Two equal rooms joined by two doors

The hard box 0 < x < 12, 0 < y < 6 has a thin hard wall at x = 6, open for 0 < y < 2 and 3 < y < 6. Bound the lowest levels of the continuum −∇².

Bounds, including those on the lowest level's shift, are rounded outwards (lower ones down, upper ones up). Gaps and the shift come from the printed numbers.

Without the wall, the first levels are 5π²/144 = 0.3427 and π²/18 = 0.548311. With the doors shut, the first is π²/18 = 0.548311. At energy E, the mode sin qy with q = mπ/6 has κ = √(q² − E), and with unit value at the wall and zero at both ends, its slope drops there by D = 2κ coth 6κ.

Weinstein's method lowers the levels by relaxing ψ = 0 on the wall to the single condition ∫gψ dy = 0. Take g = 8 on (2, 2.25), 5 on (2.25, 2.75) and 12 on (2.75, 3), so that G = ∫g sin qy dy = [8 cos(2q) − 3 cos(9q/4) + 7 cos(11q/4) − 12 cos(3q)]/q. At E = 0.474:

m | κ | D | G | G²/D ≤
1 | 0.44704i | −1.8075 | 7.1918 | −28.61
2 | 0.7891 | 1.578 | 3.208 | 6.53
3 | 1.412 | 2.824 | −5.034 | 8.98
4 | 1.978 | 3.956 | −4.745 | 5.70
5 | 2.526 | 5.052 | 2.097 | 0.88
6 | 3.065 | 6.130 | 4.115 | 2.77
7 | 3.600 | 7.200 | −0.111 | 0.01
8 | 4.132 | 8.264 | −2.268 | 0.63
9 | 4.662 | 9.324 | −0.082 | 0.01
10 | 5.191 | 10.38 | 0.777 | 0.06

The later terms add at most 2.54, for a total of at most −0.5. A negative total means that the constraint removes the one level below E, so λ₁ ≥ 0.474. From above, let ψ solve −∇²ψ = Eψ in each room. Across the doors it is piecewise linear, with 0 at the ends and 2 at 1, 3 at 1.5, 6 at 3.5 and 6 at 4.5. Its transform is F = [8 sin(3q/2) − 6 sin(2q) − 12 sin(3q) + 12 sin(7q/2) + 4 sin(9q/2)]/q². At E = 0.485:

m | κ | D | F | F²D ≤
1 | 0.459178i | −2.256 | 10.506 | −249.0
2 | 0.7821 | 1.564 | −6.562 | 67.4
3 | 1.408 | 2.816 | 4.8634 | 66.7
4 | 1.975 | 3.950 | 3.554 | 49.9
5 | 2.5237 | 5.047 | −1.778 | 16.0
6 | 3.0634 | 6.127 | −1.6211 | 16.2
7 | 3.5984 | 7.197 | 0.106 | 0.1
8 | 4.1305 | 8.261 | 0.296 | 0.8
9 | 4.6606 | 9.321 | −0.540 | 2.8
10 | 5.189 | 10.38 | 0.117 | 0.2

The later terms add at most 27.8, for a total of at most −1.1. This has the sign of ∫|∇ψ|² − Eψ², so λ₁ ≤ 0.485. With several functions of each kind the sums become matrices, whose negative eigenvalues count the levels. The first row below starts afresh, with a constant g on each piece of wall and a single hat function in each door, and later rows subdivide these, most finely near the wall's tips. Levels that the first row already fixes to within 0.05% are left out.

functions g, ψ | λ₁ | λ₃ | λ₄ | λ₁'s gap/shift | time
1, 2 | 0.471 to 0.500 | 1.042 to 1.114 | 1.253 to 1.307 | 41% | 0.2 s
4, 6 | 0.4750 to 0.4812 | 1.057 to 1.074 | 1.270 to 1.283 | 8.8% | 0.2 s
8, 13 | 0.4768 to 0.4785 | 1.061 to 1.066 | 1.273 to 1.277 | 2.4% | 0.2 s
18, 28 | 0.47749 to 0.47762 | 1.063 to 1.064 | 1.274 to 1.275 | 0.18% | 0.4 s

The shift of λ₁ from the shut room is 0.07069 to 0.07083, and the table divides by the first. This shift is also the splitting from the lowest odd state, since that ignores the doors.